Casimir inequalities for a spin-(½, ½, 3/2) Heisenberg strip with three sites and two triangles per cell

Each cell n ∈ ℤ has spins aₙ, bₙ and cₙ of lengths ½, ½ and 3/2 (ħ = 1), and

H = Σₙ [aₙ·bₙ + aₙ·cₙ − aₙ·aₙ₊₁ + bₙ·cₙ − cₙ·aₙ₊₁].

Bound the ground-state energy per cell, e, in exact rationals by adding angular momenta.

Bounds and percentage ranges are rounded outwards (lower ends down, upper ends up), but a fraction's decimal after ≈ is rounded to the nearest. The gap and percentages come from the printed bounds.

Averaged over n, let x = ⟨aₙ·bₙ⟩, y = ⟨aₙ·cₙ⟩, z = ⟨aₙ·aₙ₊₁⟩, u = ⟨bₙ·cₙ⟩ and v = ⟨cₙ·aₙ₊₁⟩, so that e = x + y − z + u − v. A block here is two groups of spins, with one coupling inside each and one between them. The pairs in a group of total length A add up to [A(A + 1) − Σs(s + 1)]/2, and groups of lengths A ≥ B have a scalar product in [−B(A + 1), AB]. A block's lowest level is a linear inequality on the means, and a linear program combines these.

Single bonds give x ≥ −3/4, y ≥ −5/4, z ≤ 1/4, u ≥ −5/4 and v ≤ 3/4, so e ≥ −3/4 − 5/4 − 1/4 − 5/4 − 3/4 = −17/4 = −4.25.

Blocks of three spins:
- (a₁ + b₁ + c₁)² ≥ 3/4 (spin ½ or more) puts its three pairs' sum at or above (3/4 − 2×3/4 − 15/4)/2, so x + y + u ≥ −9/4 (the last optimum had −13/4).
- With a₁ + b₁ of length 0 or 1, 2 c₁·(a₁ + b₁) + 5 a₁·b₁ is at least 0 − 15/4 = −15/4 or −5 + 5/4 = −15/4, so 5x + 2y + 2u ≥ −15/4 (was −35/4).
- With a₁ + c₁ of length 1 or 2, −4 a₂·(a₁ + c₁) + a₁·c₁ is at least −2 − 5/4 = −13/4 or −4 + 3/4 = −13/4, so y − 4z − 4v ≥ −13/4 (was −21/4).
Then e = (7/12)(x + y + u) + (1/12)(5x + 2y + 2u) + (1/4)(y − 4z − 4v) + (1/4)u ≥ −21/16 − 5/16 − 13/16 − 5/16 = −11/4 = −2.75. An optimal point is x = 1/4, y = −5/4, z = 1/4, u = −5/4, v = 1/4. Such blocks of four, five or six gain nothing in x, y, z, u and v alone.

All two-group blocks of up to six among seven consecutive spins (ordered a₁, b₁, c₁, a₂, …), with 18 unknowns, stay at −11/4.

From above, take products of blocks in which two groups at full length are coupled to their least total spin. The projection theorem gives the moments, and a bond between blocks has their product. Periods of 1, 2 and 3 cells were searched.
- Single spins, repeated every two cells: point a₁, b₁, c₂ up and c₁, a₂, b₂ down. Then x = 1/4, y = −3/4, z = −1/4, u = −3/4 and v = 3/4, so e ≤ −7/4 = −1.75.
- Pairs, repeated every two cells: couple c₁ with b₁ to total spin 1, pointing down, so that ⟨b₁·c₁⟩ = −5/4, ⟨cᶻ₁⟩ = −5/4 and ⟨bᶻ₁⟩ = 1/4; likewise c₂ with b₂, pointing up; point a₁ up and a₂ down. Then x = 1/8, y = −5/8, z = −1/4, u = −5/4 and v = 5/8, so e ≤ −17/8 = −2.125.
- Up to five spins, repeated every two cells: couple c₁ with a₁ + b₁ (spin 1) to total spin ½, pointing up, so that, for example, ⟨a₁·c₁⟩ = −5/4, ⟨cᶻ₁⟩ = 5/6 and ⟨aᶻ₁⟩ = −1/6; likewise c₂ with a₂ + b₂, pointing down. Then x = 1/4, y = −5/4, z = −1/36, u = −5/4 and v = 5/36, so e ≤ −85/36 ≈ −2.3611.

Numerically, weighted clusters of 10 spins certify e ≥ −2.576 (0.7 s for the best cluster tried), and a matrix-product state of bond dimension 32 certifies e ≤ −2.561 (3 s). The gap between the rational bounds −11/4 and −85/36 is 0.389, about 15% of |e| ≈ 2.561. By the numerical bounds, the rational lower bound's own error is 44 to 49% of that gap.

The matrix-product state has x = 0.231, y = −1.176, z = −0.108, u = −1.221 and v = 0.504 (uncertified). Its excess over −11/4 is the sum of each inequality's slack times its multiplier:

inequality | slack | multiplier | product
x + y + u ≥ −9/4 | 0.084 | 7/12 | 0.049
5x + 2y + 2u ≥ −15/4 | 0.111 | 1/12 | 0.009
y − 4z − 4v ≥ −13/4 | 0.490 | 1/4 | 0.123
u ≥ −5/4 | 0.029 | 1/4 | 0.007

These products, from the rounded means, add up to 0.188.

With coupling J on the z and v bonds, e = x + y + Jz + u + Jv. Other blocks then matter too:
- b₁·(a₁ + c₁) ≥ −½×(2 + 1), so x + u ≥ −3/2.
- With a₁ + c₁ of length 1 or 2, 4 b₁·(a₁ + c₁) + a₁·c₁ is at least −4 − 5/4 = −21/4 or −6 + 3/4 = −21/4, so 4x + y + 4u ≥ −21/4.

J | optimal x, y, z, u, v | e ≥
−4 to −3 | −1/4, 3/4, 1/4, −5/4, 3/4 | −3/4 + J
−3 to 0 | 1/4, −5/4, −1/4, −5/4, 3/4 | −9/4 + (1/2)J